Choosing operators to bound an observable: 8 electrons in 6 orbitals of formyl chloride with its C–H bond stretched to 1.75 Å

Formyl chloride (CHClO, SMILES O=CCl), with its C–H bond stretched from 1.10 to 1.75 Å. It lies in the xy plane. Bond lengths in Å: O–C 1.18. We keep 8 electrons in 6 localized RHF/6-31G orbitals, and freeze the other 24. Filled in the mean field: 1 = πz(O–C), 2 = p(O), 3 = σ(C–H), 4 = pz(Cl). Empty: 5 = σ*(C–H), 6 = πz*(O–C).

Let a_p and b_p remove an up and a down electron from orbital p, and E_pq = a_p†a_q + b_p†b_q. Then H = Σ h_pq E_pq + ½ Σ (pq|rs) (E_pq E_rs − δ_qr E_ps) is defined by these rounded integrals, with h_pq = h_qp and (pq|rs) = (qp|rs) = (rs|pq). Any others are set to zero. That can drop small repulsion integrals, apart from their mean field, which we add to h. With that and the rounding, this H is only a model of the active space. Energies are in millihartree.
h11 = −3402, h22 = −3401, h33 = −2820, h44 = −2365, h55 = −2399, h66 = −2971, h14 = −27, h16 = −162, h23 = −172, h25 = 145, h35 = −412, h46 = 179
(11|11) = 589, (11|22) = 576, (11|33) = 325, (11|44) = 227, (11|55) = 324, (11|66) = 527, (22|22) = 711, (22|33) = 286, (22|44) = 212, (22|55) = 305, (22|66) = 484, (33|33) = 543, (33|44) = 231, (33|55) = 505, (33|66) = 395, (44|44) = 514, (44|55) = 227, (44|66) = 269, (55|55) = 517, (55|66) = 377, (66|66) = 549
(12|12) = 26, (13|13) = 14, (14|14) = 5, (15|15) = 9, (16|16) = 163, (23|23) = 9, (25|25) = 38, (26|26) = 14, (34|34) = 2, (35|35) = 154, (36|36) = 35, (45|45) = 2, (46|46) = 22, (56|56) = 21
(11|14) = −13, (11|16) = 97, (11|23) = 28, (11|25) = −57, (11|35) = 87, (11|46) = −54, (22|14) = −22, (22|16) = 151, (22|23) = 28, (22|25) = −98, (22|35) = 60, (22|46) = −47, (33|14) = 17, (33|16) = −86, (33|23) = 4, (33|25) = 50, (33|35) = 47, (33|46) = −33, (44|14) = 3, (44|16) = −36, (44|23) = 4, (44|25) = −2, (44|35) = 38, (44|46) = 53, (55|14) = 12, (55|16) = −60, (55|23) = −3, (55|25) = 47, (55|35) = −2, (55|46) = −28, (66|14) = 4, (66|16) = −5, (66|23) = 28, (66|25) = −24, (66|35) = 120, (66|46) = −51
(12|13) = 2, (12|15) = −4, (12|24) = −3, (12|26) = 16, (12|36) = −2, (12|56) = −7, (13|15) = 9, (13|34) = 4, (13|36) = −22, (13|45) = 2, (13|56) = −16, (14|16) = −27, (14|25) = 9, (14|35) = 7, (14|46) = −2, (15|26) = −6, (15|34) = 3, (15|36) = −15, (15|56) = −11, (16|23) = −2, (16|25) = −55, (16|35) = −39, (16|46) = −3, (23|25) = −5, (23|35) = 31, (23|46) = −4, (24|26) = −2, (25|35) = −13, (25|46) = 3, (26|56) = −2, (34|36) = −7, (34|56) = −4, (35|46) = −14, (36|45) = −3, (36|56) = 25, (45|56) = −3

E₀ is the lowest energy of this finite-basis H for 8 electrons with total spin 0. ⟨H⟩ is linear in the moments γ_pq = ⟨E_pq⟩ and Γ(pq|rs) = ⟨E_pq E_rs⟩ − δ_qr γ_ps, the spin-free one- and two-electron reduced density matrices (RDMs). As H is real, we can take the state to be real, with γ_pq = γ_qp and Γ(pq|rs) = Γ(rs|pq) = Γ(qp|sr). Minimizing ⟨H⟩ over all values of the moments that meet a chosen set of necessary conditions is a semidefinite program, and gives a lower bound (the variational 2-RDM method, or bootstrap).

Our operators are the excitations E_pq, the triplet excitations M_pq = √6 b_p†a_q, the singlet pairs S_pq = b_q a_p + b_p a_q, the triplet pairs T_pq = √6 a_q a_p, the hole pairs S† and T†, and c_p = √2 a_p and c†. The square roots only clear fractions. Averaging a state over all directions of its spin leaves γ and Γ unchanged, so we always do so, for trial states too. Then γ and Γ determine the averages of our operators' products. Normal ordering gives
⟨E_pq†E_rs⟩ = δ_pr γ_qs + Γ(qp|rs)
⟨M_pq†M_rs⟩ = 3δ_pr γ_qs − Γ(qp|rs) − 2Γ(qs|rp)
⟨S_pq†S_rs⟩ = Γ(pr|qs) + Γ(ps|qr)
⟨T_pq†T_rs⟩ = Γ(pr|qs) − Γ(ps|qr)
For holes, add 2δ_pq w_rs + 2δ_rs w_pq − δ_ps w_rq − δ_rq w_ps to each Γ(pq|rs), where w = δ − γ.

The N-representability conditions that we impose are:
- Sum rules, two for the number of electrons and one for the total spin: Σ γ_pp = 8, Σ_r Γ(pq|rr) = 7γ_pq and Σ_r Γ(pr|rq) = −2γ_pq.
- Box bounds: 0 ≤ γ_pp ≤ 2, 0 ≤ Γ(pp|qq) ≤ 4, and any other γ is within ±1 and Γ within ±2.
- ⟨A†A⟩ ≥ 0 for each single operator A above.
- The square O†O has ⟨O†O⟩ ≥ 0 for every real combination O of the operators in a chosen basis, so that their moment matrix ⟨A†B⟩ is positive semidefinite. It has a block for each type of operator, and the constant 1 counts as type E. Complete blocks give the P (S, T), Q (S†, T†) and G (E, M) conditions.

This H is small enough to diagonalize, so we do that first. To make a trial state, we take the main kets of the exact lowest state, and optimize and round their amplitudes. This trial state, which we don't normalize, gives an upper bound. In its kets, pq creates the singlet pair a_p†b_q† + a_q†b_p†, and pp creates a_p†b_p†.
ψ = 100|11 22 33 44⟩ − 19|11 22 44 55⟩ − 18|22 33 44 66⟩ − 4|11 23 44 55⟩ − 4|13 22 44 56⟩ − 4|16 22 33 44⟩ + 4|16 25 33 44⟩ + 4|22 44 55 66⟩ − 3|11 33 44 55⟩ − 2|11 22 35 44⟩ − 2|11 22 44 66⟩ + 2|11 25 33 44⟩ + 2|25 33 44 66⟩ − |11 22 33 66⟩ + |11 22 35 46⟩ + |16 22 44 55⟩ − |16 33 44 55⟩ + |22 35 44 66⟩
Its energy is U ≈ −14378.225, and its correlation energy, counted from its first ket, is 75. The orbitals hold 1.92, 1.99, 1.92, 2.00, 0.09 and 0.08 electrons. By the gap we mean U minus the lower bound, and by a gain or loss a rise or fall of the lower bound. We also solve with complete blocks beforehand, and use that bound and E₀ to judge our progress and decide when to stop.

We want to bound X = γ16 in the lowest state with this number and spin. It is the density matrix's element between orbitals 1 and 6, and is −0.06 in ψ. That lowest state has ⟨H⟩ ≤ U, so we add that to the conditions, and find the least and the greatest X that they allow. We start from 36 operators, add 28 by a greedy search for the energy's bound, and drop 4 that add little to it. That gives this basis:
Block S: all but S14 and S44
Block S†: all but S34† and S45†
Block T: all but T24 and T34
Block T†: all but T14†, T16†, T23†, T25†, T35† and T46†

We first find the interval that complete blocks allow, so that we can stop if ours gets nearly as narrow. At each step we look for single operators or groups of up to three that would rule out the solution at either end, and shortlist them by cheap estimates that use ψ. We try each candidate by solving for both ends again, and keep the one that narrows the interval most per operator. Those that we show or work through are picked afterwards: the winner, the best for each end and for the energy, and a sample that favours the better ones. We give each with the lowest eigenvalue that its block would have at each end's solution, and with what it would gain for the energy's own lower bound. The ends are rounded outwards, and their rises and falls follow from the rounded ends. Choices are made before rounding, and ties or very near ties are broken arbitrarily. Gains, losses and computed bounds follow from the rounded gaps, so a very small gain or loss shows as zero. Moments, matrix entries, weights and other diagnostics are each rounded from unrounded values, so they can disagree in the last digits, or show as zero when small. Numbers are computed in floating point unless they are called proved. Proved bounds are also rounded outwards, and the proof rounds U up. By the minimizer we mean the optimal moments, taken near their analytic centre if they aren't unique.

Step 1. Now −0.499 ≤ X ≤ 0.446, and the gap is 113.4. We try 13 candidates, and show 9.
The solution with the least X has Γ(24|63) = 0.14 (0.00 in ψ; coefficient 0 in ⟨H⟩) and Γ(23|64) = 0.13 (0.00 in ψ; coefficient −8 in ⟨H⟩, counting every term with this moment). For A = S26† and B = S34†,
⟨A†A⟩ = 2 − γ22 − γ66 + Γ(22|66) + Γ(26|62) = 0.01
⟨A†B⟩ = Γ(23|64) + Γ(24|63) = 0.27, ⟨B†B⟩ = 2 − γ33 − γ44 + Γ(33|44) + Γ(34|43) = 0
So O = A − B has ⟨O†O⟩ = −0.53, against 0.009 in ψ.
add | eigenvalue at the least X | at the greatest | rise of the least X | fall of the greatest | gain for the energy
M11, M41 | −0.16 | −0.50 | 0.007 | 0.039 | 5.5
M12, M42 | −0.18 | −0.58 | 0.006 | 0.034 | 3.9
M25, M35, M41 | −0.66 | −0.63 | 0.013 | 0.007 | 4.5
M35, M41 | −0.54 | −0.34 | 0.009 | 0.002 | 2.6
S44 | −0.00092 | −0.0082 | 0.001 | 0.001 | 0.2
S34† | −0.49 | −0.69 | 0.018 | 0.043 | 11.0
S45† | −0.56 | −0.57 | 0.018 | 0.020 | 8.9
T34 | −0.015 | −0.012 | 0.001 | 0.001 | 0.1
c1†, c4† | −0.053 | −0.14 | 0.006 | 0.028 | 3.4
We keep S34†, which puts a singlet pair into σ(C–H) and pz(Cl).

Step 2. Now −0.481 ≤ X ≤ 0.403, and the gap is 102.4. We try 12 candidates, and show 8.
The solution with the greatest X has Γ(13|42) = 1.27 (0.00 in ψ; coefficient 0 in ⟨H⟩), γ11 = 1.85, γ22 = 1.81, Γ(13|31) = −1.77 and Γ(24|42) = −1.80. For O = E31 − E42,
⟨O†O⟩ = [γ11 + Γ(13|31)] + [γ22 + Γ(24|42)] − 2Γ(13|42) = 0.08 + 0.01 − 2.54 = −2.45, against 0.08 in ψ.
add | at the least | at the greatest | rise | fall | energy
E31, E42 | −0.70 | −1.2 | 0.000 | 0.000 | 0.0
E31, E45 | −0.35 | −0.71 | 0.001 | 0.002 | 0.8
M25, M41 | −0.33 | −0.55 | 0.002 | 0.012 | 2.0
S14 | −0.10 | −0.042 | 0.012 | 0.001 | 1.6
S44 | −0.0023 | −0.0047 | 0.000 | 0.000 | 0.2
S45† | −0.47 | −0.50 | 0.024 | 0.035 | 10.8
T24 | −0.0090 | −0.0095 | 0.000 | 0.000 | 0.2
T34 | −0.021 | −0.012 | 0.001 | 0.001 | 0.4
We keep S45†, which puts a singlet pair into pz(Cl) and σ*(C–H).

Step 3. Now −0.457 ≤ X ≤ 0.368, and the gap is 91.6. We try 11 candidates, and show 6.
The solution with the greatest X has Γ(13|42) = 1.26 (0.00 in ψ; coefficient 0 in ⟨H⟩) and Γ(12|43) = −1.26 (0.00 in ψ; coefficient 0 in ⟨H⟩). For A = T14† and B = T23†,
⟨A†A⟩ = 6 − 3γ11 − 3γ44 + Γ(11|44) − Γ(14|41) = 0
⟨A†B⟩ = Γ(12|43) − Γ(13|42) = −2.52, ⟨B†B⟩ = 6 − 3γ22 − 3γ33 + Γ(22|33) − Γ(23|32) = 0.05
So O = A + B has ⟨O†O⟩ = −5.0, against 0 in ψ.
add | at the least | at the greatest | rise | fall | energy
E12, E34 | −0.44 | −1.2 | 0.000 | 0.001 | 0.1
E35, E61 | −0.12 | −0.021 | 0.005 | 0.001 | 4.3
S14 | −0.026 | −0.0064 | 0.003 | 0.001 | 0.5
S44 | −0.0011 | −0.0049 | 0.000 | 0.001 | 0.2
T34 | −0.016 | −0.014 | 0.001 | 0.002 | 0.6
T14†, T23† | −1.2 | −2.5 | 0.000 | 0.001 | 0.1
We keep S14, which takes a singlet pair from πz(O–C) and pz(Cl).

Step 4. Now −0.454 ≤ X ≤ 0.367, and the gap is 91.1. We try 11 candidates, and show 8.
The solution with the least X has Γ(16|35) = 0.71 (0.07 in ψ; coefficient −78 in ⟨H⟩), γ11 = 1.76, γ33 = 1.89, γ55 = 0.14, Γ(16|53) = 0.01, Γ(16|61) = 0.18, Γ(35|35) = −0.44 and Γ(35|53) = −0.02. For O = E35 − 0.3 E61 + 0.2 E53,
⟨O†O⟩ = [γ55 + Γ(35|53)] + 0.09[γ11 + Γ(16|61)] + 0.04[γ33 + Γ(35|53)] − 0.6Γ(16|35) + 0.4Γ(35|35) − 0.12Γ(16|53) = 0.12 + 0.17 + 0.07 − 0.43 − 0.18 + 0.00 = −0.25, against 0.14 in ψ.
add | at the least | at the greatest | rise | fall | energy
E12, E34 | −0.19 | −1.2 | 0.000 | 0.000 | 0.0
E21, E43 | −0.34 | −1.2 | 0.000 | 0.000 | 0.0
E35, E53, E61 | −0.21 | −0.079 | 0.024 | 0.009 | 11.4
S44 | −0.0022 | −0.0048 | 0.000 | 0.000 | 0.2
T34 | −0.014 | −0.013 | 0.001 | 0.001 | 0.5
T14†, T23† | −0.69 | −2.5 | 0.000 | 0.000 | 0.0
T14†, T25† | −1.0 | −0.40 | 0.000 | 0.000 | 0.2
T14†, T35† | −0.68 | −1.3 | 0.001 | 0.002 | 0.8
We keep E35, E53 and E61.

Step 5. Now −0.430 ≤ X ≤ 0.358, and the gap is 79.7. We try 25 candidates, and show 10.
The solution with the least X has Γ(11|16) = −0.53 (−0.07 in ψ; coefficient 194 in ⟨H⟩) and Γ(16|25) = 0.54 (0.14 in ψ; coefficient −110 in ⟨H⟩). For A = E16, B = E11 and C = E52,
⟨A†A⟩ = γ66 + Γ(16|61) = 0.41
⟨A†B⟩ = γ16 + Γ(11|16) = −0.96, ⟨B†B⟩ = γ11 + Γ(11|11) = 3.36
⟨A†C⟩ = Γ(16|25) = 0.54, ⟨B†C⟩ = Γ(11|25) = 0.33, ⟨C†C⟩ = γ22 + Γ(25|52) = 1.85
So O = A + 0.3B − 0.3C has ⟨O†O⟩ = −0.081, against 0.43 in ψ.
add | at the least | at the greatest | rise | fall | energy
E11, E16, E25 | −0.24 | −0.11 | 0.070 | 0.031 | 30.1
E11, E16, E52 | −0.20 | −0.18 | 0.049 | 0.058 | 26.6
E31, E45 | −0.39 | −0.69 | 0.002 | 0.003 | 1.0
E32 | −0.074 | −0.012 | 0.008 | 0.001 | 5.1
E46 | −0.051 | −0.071 | 0.003 | 0.008 | 1.4
E66 | −0.045 | −0.0027 | 0.004 | 0.000 | 1.8
T24 | −0.00037 | −0.013 | 0.000 | 0.000 | 0.1
T34 | −0.0091 | −0.016 | 0.001 | 0.001 | 0.5
T14†, T23† | −0.14 | −2.8 | 0.000 | 0.001 | 0.1
T14†, T35† | −0.85 | −1.5 | 0.002 | 0.003 | 1.1
We keep E11, E16 and E52.

Step 6. Now −0.381 ≤ X ≤ 0.300, and the gap is 53.1. We try 19 candidates, and show 9.
The solution with the least X has Γ(25|52) = −0.140 (−0.07 in ψ; coefficient 38 in ⟨H⟩), Γ(16|25) = 0.24 (0.14 in ψ; coefficient −110 in ⟨H⟩), Γ(16|35) = 0.24 (0.07 in ψ; coefficient −78 in ⟨H⟩), γ11 = 1.76, γ55 = 0.153, Γ(16|61) = 0.14, Γ(25|53) = −0.030 and Γ(35|53) = −0.01. For O = E25 + 0.4 E35 − 0.2 E61,
⟨O†O⟩ = [γ55 + Γ(25|52)] + 0.16[γ55 + Γ(35|53)] + 0.04[γ11 + Γ(16|61)] + 0.8Γ(25|53) − 0.4Γ(16|25) − 0.16Γ(16|35) = 0.013 + 0.023 + 0.076 − 0.024 − 0.096 − 0.038 = −0.046, against 0.031 in ψ.
add | at the least | at the greatest | rise | fall | energy
E22 | −0.13 | −0.11 | 0.020 | 0.006 | 5.3
E25 | −0.15 | −0.14 | 0.036 | 0.035 | 10.9
E33 | −0.10 | −0.063 | 0.026 | 0.014 | 7.8
E44 | −0.077 | −0.073 | 0.016 | 0.012 | 5.2
E46 | −0.062 | −0.082 | 0.006 | 0.010 | 1.8
E64 | −0.030 | −0.041 | 0.005 | 0.006 | 0.4
E66 | −0.083 | −0.024 | 0.013 | 0.007 | 2.7
T34 | −0.017 | −0.020 | 0.002 | 0.003 | 0.7
T14†, T23† | −1.7 | −2.5 | 0.000 | 0.001 | 0.0
We keep E25, which moves an electron from σ*(C–H) to p(O).

Step 7. Now −0.345 ≤ X ≤ 0.265, and the gap is 42.2. We try 21 candidates, and show 5.
The solution with the least X has Γ(25|33) = −0.207 (0.04 in ψ; coefficient 100 in ⟨H⟩), Γ(11|11) = 1.66 (1.91 in ψ), γ11 = 1.79, γ33 = 1.87, γ55 = 0.154, Γ(11|25) = −0.025, Γ(11|33) = 3.467, Γ(25|52) = −0.089 and Γ(33|33) = 1.85. For O = E25 − 0.6 E11 + 0.6 E33,
⟨O†O⟩ = [γ55 + Γ(25|52)] + 0.36[γ11 + Γ(11|11)] + 0.36[γ33 + Γ(33|33)] − 1.2Γ(11|25) + 1.2Γ(25|33) − 0.72Γ(11|33) = 0.065 + 1.242 + 1.339 + 0.030 − 0.248 − 2.496 = −0.068, against 0.093 in ψ.
add | at the least | at the greatest | rise | fall | energy
E14 | −0.010 | −0.0090 | 0.001 | 0.001 | 0.0
E32 | −0.072 | −0.088 | 0.007 | 0.018 | 5.0
E33 | −0.10 | −0.080 | 0.029 | 0.025 | 10.6
E64 | −0.026 | −0.037 | 0.004 | 0.005 | 0.7
T14†, T35† | −0.62 | −1.1 | 0.002 | 0.004 | 0.6
We keep E33, which counts the electrons in σ(C–H).

Step 8. Now −0.316 ≤ X ≤ 0.240, and the gap is 31.6. We try 22 candidates, and show 8.
The solution with the greatest X has γ25 = 0.24 (0.02 in ψ; coefficient 290 in ⟨H⟩). For A = E35, B = E32, C = E53 and D = E52,
⟨A†A⟩ = γ55 + Γ(35|53) = 0.104
⟨A†B⟩ = γ25 + Γ(23|35) = 0.065, ⟨B†B⟩ = γ22 + Γ(23|32) = 0.08
⟨A†C⟩ = Γ(35|35) = −0.39, ⟨B†C⟩ = Γ(23|53) = 0.06, ⟨C†C⟩ = γ33 + Γ(35|53) = 1.81
⟨A†D⟩ = Γ(25|35) = 0.13, ⟨B†D⟩ = Γ(23|52) = −0.11, ⟨C†D⟩ = γ23 + Γ(25|53) = −0.01, ⟨D†D⟩ = γ22 + Γ(25|52) = 1.87
So O = A − 0.7B + 0.2C − 0.1D has ⟨O†O⟩ = −0.071, against 0.055 in ψ.
add | at the least | at the greatest | rise | fall | energy
E22 | −0.17 | −0.086 | 0.023 | 0.019 | 5.0
E23 | −0.13 | −0.069 | 0.027 | 0.014 | 5.1
E32 | −0.027 | −0.064 | 0.005 | 0.019 | 2.6
E44 | −0.012 | −0.023 | 0.002 | 0.003 | 0.6
E55 | −0.085 | −0.067 | 0.021 | 0.020 | 4.3
T24 | −0.00061 | −0.0012 | 0.000 | 0.000 | 0.0
T14†, T23†, T35† | −0.76 | −2.4 | 0.005 | 0.015 | 2.4
T16†, T23† | −0.75 | −0.70 | 0.005 | 0.007 | 1.5
We keep E22, which counts the electrons in p(O).

Step 9. Now −0.293 ≤ X ≤ 0.221, and the gap is 26.63. We try 21 candidates, and show 7.
The solution with the least X has Γ(16|22) = −0.61 (−0.12 in ψ; coefficient 302 in ⟨H⟩) and Γ(16|55) = 0.10 (0.00 in ψ; coefficient −120 in ⟨H⟩). For A = E16, B = E55, C = E61 and D = E22,
⟨A†A⟩ = γ66 + Γ(16|61) = 0.225
⟨A†B⟩ = Γ(16|55) = 0.098, ⟨B†B⟩ = γ55 + Γ(55|55) = 0.26
⟨A†C⟩ = Γ(16|16) = −0.33, ⟨B†C⟩ = Γ(16|55) = 0.10, ⟨C†C⟩ = γ11 + Γ(16|61) = 1.90
⟨A†D⟩ = Γ(16|22) = −0.61, ⟨B†D⟩ = Γ(22|55) = 0.23, ⟨C†D⟩ = Γ(16|22) = −0.61, ⟨D†D⟩ = γ22 + Γ(22|22) = 3.88
So O = A − 0.6B + 0.3C + 0.2D has ⟨O†O⟩ = −0.079, against 0.17 in ψ.
add | at the least | at the greatest | rise | fall | energy
1 | −0.021 | −0.010 | 0.030 | 0.014 | 4.83
E12, E34 | −0.055 | −1.0 | 0.000 | 0.001 | 0.01
E14 | −0.011 | −0.010 | 0.002 | 0.003 | 0.03
E41 | −0.0052 | −0.010 | 0.000 | 0.003 | 0.15
E55 | −0.10 | −0.063 | 0.022 | 0.030 | 4.86
E64 | −0.029 | −0.043 | 0.006 | 0.010 | 1.35
E66 | −0.057 | −0.030 | 0.011 | 0.006 | 1.95
We keep E55, which counts the electrons in σ*(C–H).

Step 10. Now −0.271 ≤ X ≤ 0.191, and the gap is 21.77. We try 20 candidates, and show 6.
The solution with the least X has γ35 = −0.0636 (−0.033 in ψ; coefficient −824 in ⟨H⟩), γ22 = 1.9661, γ33 = 1.90, γ55 = 0.1272, Γ(22|22) = 1.940, Γ(22|35) = −0.0979, Γ(35|35) = −0.389 and Γ(35|53) = −0.0235. For O = E35 − 0.61 E22 + 0.2 E53 + 1.3,
⟨O†O⟩ = [γ55 + Γ(35|53)] + 0.3721[γ22 + Γ(22|22)] + 0.04[γ33 + Γ(35|53)] + 1.69 − 1.464Γ(22|35) + 0.4Γ(35|35) + 3.12γ35 − 1.586γ22 = 3.3222 (diagonal) − 3.3289 (cross terms) = −0.0067, against 0.018 in ψ.
add | at the least | at the greatest | rise | fall | energy
1 | −0.020 | −0.017 | 0.023 | 0.025 | 5.16
E14 | −0.0062 | −0.019 | 0.001 | 0.004 | 0.01
E32 | −0.011 | −0.027 | 0.003 | 0.010 | 0.90
E64 | −0.031 | −0.040 | 0.008 | 0.012 | 1.73
E66 | −0.052 | −0.056 | 0.013 | 0.019 | 3.20
T24 | 0 | −0.00050 | 0.000 | 0.000 | 0.00
We keep the constant.

Step 11. Now −0.248 ≤ X ≤ 0.166, and the gap is 16.61. We try 18 candidates, and show 7.
The solution with the greatest X has Γ(35|46) = 0.27 (0.04 in ψ; coefficient −28 in ⟨H⟩), γ33 = 1.92, γ55 = 0.12, γ66 = 0.095, Γ(35|35) = −0.35, Γ(35|53) = −0.04, Γ(35|64) = 0.008 and Γ(46|64) = −0.075. For O = E46 − 0.7 E35 − 0.3 E53,
⟨O†O⟩ = [γ66 + Γ(46|64)] + 0.49[γ55 + Γ(35|53)] + 0.09[γ33 + Γ(35|53)] − 1.4Γ(35|64) − 0.6Γ(35|46) + 0.42Γ(35|35) = 0.020 + 0.039 + 0.169 − 0.011 − 0.162 − 0.147 = −0.092, against 0.047 in ψ.
add | at the least | at the greatest | rise | fall | energy
E14 | −0.0053 | −0.035 | 0.001 | 0.005 | 0.02
E31, E42 | −0.016 | −1.1 | 0.000 | 0.001 | 0.03
E44 | −0.0011 | −0.018 | 0.000 | 0.007 | 0.41
E46 | −0.065 | −0.10 | 0.012 | 0.018 | 2.12
E64 | −0.030 | −0.040 | 0.009 | 0.015 | 1.67
M21, M43 | −0.035 | −1.1 | 0.000 | 0.001 | 0.03
S44 | −0.0046 | −0.0038 | 0.001 | 0.001 | 0.15
We keep E46, which moves an electron from πz*(O–C) to pz(Cl).

Step 12. Now −0.236 ≤ X ≤ 0.148, and the gap is 14.49. We try 15 candidates, and show 5.
The solution with the greatest X has Γ(12|43) = −0.97 (0.00 in ψ; coefficient 0 in ⟨H⟩) and Γ(13|42) = 0.97 (0.00 in ψ; coefficient 0 in ⟨H⟩). For A = T14† and B = T23†,
⟨A†A⟩ = 6 − 3γ11 − 3γ44 + Γ(11|44) − Γ(14|41) = 0
⟨A†B⟩ = Γ(12|43) − Γ(13|42) = −1.93, ⟨B†B⟩ = 6 − 3γ22 − 3γ33 + Γ(22|33) − Γ(23|32) = 0.02
So O = A + B has ⟨O†O⟩ = −3.8, against 0 in ψ.
add | at the least | at the greatest | rise | fall | energy
E31, E42 | −0.44 | −0.92 | 0.000 | 0.001 | 0.01
E32 | −0.00067 | −0.0059 | 0.000 | 0.001 | 0.04
E64 | −0.0065 | −0.010 | 0.003 | 0.004 | 0.55
E66 | −0.0016 | −0.0078 | 0.000 | 0.008 | 0.51
T14†, T23† | −1.0 | −1.9 | 0.000 | 0.001 | 0.01
We keep E66, which counts the electrons in πz*(O–C).

Step 13. Now −0.236 ≤ X ≤ 0.140, and the gap is 13.98. We try 13 candidates, and show 6.
The solution with the greatest X has Γ(35|46) = 0.11 (0.04 in ψ; coefficient −28 in ⟨H⟩) and Γ(46|64) = −0.090 (−0.079 in ψ; coefficient 22 in ⟨H⟩). For A = E46, B = E35, C = E53 and D = E64,
⟨A†A⟩ = γ66 + Γ(46|64) = 0.0072
⟨A†B⟩ = Γ(35|64) = −0.0196, ⟨B†B⟩ = γ55 + Γ(35|53) = 0.079
⟨A†C⟩ = Γ(35|46) = 0.1052, ⟨B†C⟩ = Γ(35|35) = −0.352, ⟨C†C⟩ = γ33 + Γ(35|53) = 1.89
⟨A†D⟩ = Γ(46|46) = −0.073, ⟨B†D⟩ = Γ(35|46) = 0.105, ⟨C†D⟩ = Γ(35|64) = −0.02, ⟨D†D⟩ = γ44 + Γ(46|64) = 1.90
So O = A − 0.3B − 0.1C + 0.06D has ⟨O†O⟩ = −0.0027, against 0.0058 in ψ.
add | at the least | at the greatest | rise | fall | energy
E32 | −0.0010 | −0.00050 | 0.001 | 0.001 | 0.03
E41 | −0.0085 | −0.011 | 0.002 | 0.002 | 0.28
E64 | −0.0059 | −0.0071 | 0.005 | 0.005 | 0.62
S44 | −0.0037 | −0.0031 | 0.001 | 0.001 | 0.11
T14†, T23† | −1.3 | −1.7 | 0.001 | 0.001 | 0.00
T16†, T23† | −0.30 | −0.47 | 0.003 | 0.006 | 0.52
We keep E64, which moves an electron from pz(Cl) to πz*(O–C).

Step 14. Now −0.231 ≤ X ≤ 0.135, and the gap is 13.36. We try 12 candidates, and show 7.
The solution with the greatest X has Γ(13|42) = 0.89 (0.00 in ψ; coefficient 0 in ⟨H⟩), γ11 = 1.92, γ22 = 1.96, Γ(13|31) = −1.82 and Γ(24|42) = −1.96. For O = E31 − E42,
⟨O†O⟩ = [γ11 + Γ(13|31)] + [γ22 + Γ(24|42)] − 2Γ(13|42) = 0.10 + 0.00 − 1.78 = −1.68, against 0.08 in ψ.
add | at the least | at the greatest | rise | fall | energy
E14 | −0.0022 | −0.0021 | 0.002 | 0.001 | 0.21
E21, E43 | −0.74 | −0.87 | 0.000 | 0.000 | 0.00
E31, E42 | −0.70 | −0.85 | 0.000 | 0.000 | 0.00
E32 | −0.0014 | −0.00035 | 0.001 | 0.000 | 0.06
E41 | −0.0069 | −0.0089 | 0.001 | 0.002 | 0.27
T14†, T23† | −1.5 | −1.8 | 0.000 | 0.000 | 0.00
T16†, T23† | −0.27 | −0.44 | 0.002 | 0.005 | 0.44
We keep T16† and T23†.

Step 15. Now −0.229 ≤ X ≤ 0.130, and the gap is 12.92. We try 13 candidates, and show 5.
The solution with the greatest X has Γ(12|43) = −1.16 (0.00 in ψ; coefficient 0 in ⟨H⟩) and Γ(13|42) = 1.16 (0.00 in ψ; coefficient 0 in ⟨H⟩). For A = T14† and B = T23†,
⟨A†A⟩ = 6 − 3γ11 − 3γ44 + Γ(11|44) − Γ(14|41) = 0
⟨A†B⟩ = Γ(12|43) − Γ(13|42) = −2.32, ⟨B†B⟩ = 6 − 3γ22 − 3γ33 + Γ(22|33) − Γ(23|32) = 0.01
So O = A + B has ⟨O†O⟩ = −4.6, against 0 in ψ.
add | at the least | at the greatest | rise | fall | energy
E14 | −0.0018 | −0.0015 | 0.002 | 0.001 | 0.20
E41 | −0.0062 | −0.0088 | 0.002 | 0.002 | 0.26
S44 | −0.0019 | −0.0016 | 0.001 | 0.001 | 0.06
T14† | −2.0 | −2.3 | 0.001 | 0.001 | 0.12
T46† | −0.55 | −0.32 | 0.001 | 0.001 | 0.12
We keep E41, which moves an electron from πz(O–C) to pz(Cl).

Step 16. Now −0.227 ≤ X ≤ 0.128, and the gap is 12.66. We try 12 candidates, and show 10.
The solution with the greatest X has Γ(12|43) = −1.15 (0.00 in ψ; coefficient 0 in ⟨H⟩), γ11 = 1.92, γ33 = 1.92, Γ(12|21) = −1.89 and Γ(34|43) = −1.92. For O = E21 + E43,
⟨O†O⟩ = [γ11 + Γ(12|21)] + [γ33 + Γ(34|43)] + 2Γ(12|43) = 0.03 + 0.00 − 2.30 = −2.27, against 0.01 in ψ.
add | at the least | at the greatest | rise | fall | energy
E23 | −0.0052 | −0.0021 | 0.001 | 0.001 | 0.09
E14 | −0.0010 | −0.0011 | 0.001 | 0.001 | 0.12
E21, E43 | −1.1 | −1.1 | 0.000 | 0.000 | 0.00
E31, E42 | −1.0 | −1.1 | 0.000 | 0.000 | 0.00
E32 | −0.0012 | −0.00033 | 0.000 | 0.000 | 0.06
M21, M43 | −1.0 | −1.1 | 0.000 | 0.000 | 0.00
T14† | −2.1 | −2.3 | 0.000 | 0.001 | 0.07
T25† | −0.045 | −0.066 | 0.000 | 0.000 | 0.07
T35† | −0.014 | −0.0040 | 0.001 | 0.000 | 0.10
T46† | −0.54 | −0.31 | 0.000 | 0.000 | 0.00
We keep E23, which moves an electron from σ(C–H) to p(O).

Step 17. Now −0.226 ≤ X ≤ 0.127, and the gap is 12.57. We try 12 candidates, and show 6.
The solution with the least X has Γ(13|45) = 0.21 (0.00 in ψ; coefficient 4 in ⟨H⟩), γ11 = 1.88, γ55 = 0.10, Γ(13|31) = −1.79 and Γ(45|54) = −0.10. For O = E45 − 0.8 E31,
⟨O†O⟩ = [γ55 + Γ(45|54)] + 0.64[γ11 + Γ(13|31)] − 1.6Γ(13|45) = 0.00 + 0.06 − 0.34 = −0.28, against 0.053 in ψ.
add | at the least | at the greatest | rise | fall | energy
E14 | −0.0010 | −0.00090 | 0.001 | 0.000 | 0.12
E31, E45 | −0.17 | −0.31 | 0.002 | 0.003 | 0.39
E32 | −0.00095 | −0.00049 | 0.001 | 0.000 | 0.05
M21, M43 | −1.0 | −1.1 | 0.000 | 0.000 | 0.00
M31, M42 | −1.0 | −1.1 | 0.000 | 0.000 | 0.00
T25† | −0.045 | −0.065 | 0.000 | 0.000 | 0.06
We keep E31 and E45.

Step 18. Now −0.224 ≤ X ≤ 0.124, and the gap is 12.18. We try 21 candidates, and show 7.
The solution with the least X has Γ(15|36) = 0.31 (0.08 in ψ; coefficient −30 in ⟨H⟩) and Γ(35|35) = −0.40 (−0.36 in ψ; coefficient 154 in ⟨H⟩). For A = M35, B = M53 and C = M61,
⟨A†A⟩ = 3γ55 − 2Γ(33|55) − Γ(35|53) = 0.270
⟨A†B⟩ = −3Γ(35|35) = 1.19, ⟨B†B⟩ = 3γ33 − 2Γ(33|55) − Γ(35|53) = 5.68
⟨A†C⟩ = −2Γ(15|36) − Γ(16|35) = −0.72, ⟨B†C⟩ = −2Γ(13|56) − Γ(16|53) = −0.02, ⟨C†C⟩ = 3γ11 − 2Γ(11|66) − Γ(16|61) = 5.49
So O = A − 0.2B + 0.1C has ⟨O†O⟩ = −0.067, against 0.034 in ψ.
add | at the least | at the greatest | rise | fall | energy
E36, E51 | −0.082 | −0.088 | 0.011 | 0.009 | 1.45
E65 | −0.0015 | −0.0011 | 0.000 | 0.001 | 0.02
M11, M33 | −0.032 | −0.037 | 0.007 | 0.009 | 1.72
M16, M53, M61 | −0.077 | −0.023 | 0.015 | 0.002 | 1.20
M33, M66 | −0.038 | −0.056 | 0.007 | 0.008 | 1.71
M35, M53, M61 | −0.069 | −0.020 | 0.014 | 0.002 | 1.05
T14† | −0.13 | −0.057 | 0.001 | 0.001 | 0.06
We keep E36 and E51.

We have added 25 operators. We stop here to keep the program small. A greedy search for the energy's bound, in which we allow larger groups, would have added the constant, E11, E16, E22, E25, E33, E35, E41, E44, E46, E52, E53, E55, E61, E64, M11, M33, S34†, S45†, T14†, T16†, T23†, T25†, T35† and T46† instead.
basis | least X | greatest X | energy's gap
chosen for X | −0.22 | 0.12 | 10.73
chosen for the energy | −0.22 | 0.12 | 10.03
complete | −0.17 | 0.08 | 5.64

For a proof, we bound H + fX from below with our basis, where 1/|f| is about the multiplier of the energy condition at each end. The certificates, rounded to rational numbers and verified in exact arithmetic, prove that in every state with this number and spin:
⟨H⟩ + 140X ≥ −14408.1, so ⟨H⟩ ≤ −14378.2 gives X ≥ −0.22.
⟨H⟩ − 120X ≥ −14392.0, so ⟨H⟩ ≤ −14378.2 gives X ≤ 0.12.
So we have proved −0.22 ≤ X ≤ 0.12 in the lowest state of this H with this number and spin. The exact state from our earlier diagonalization has X ≈ −0.05.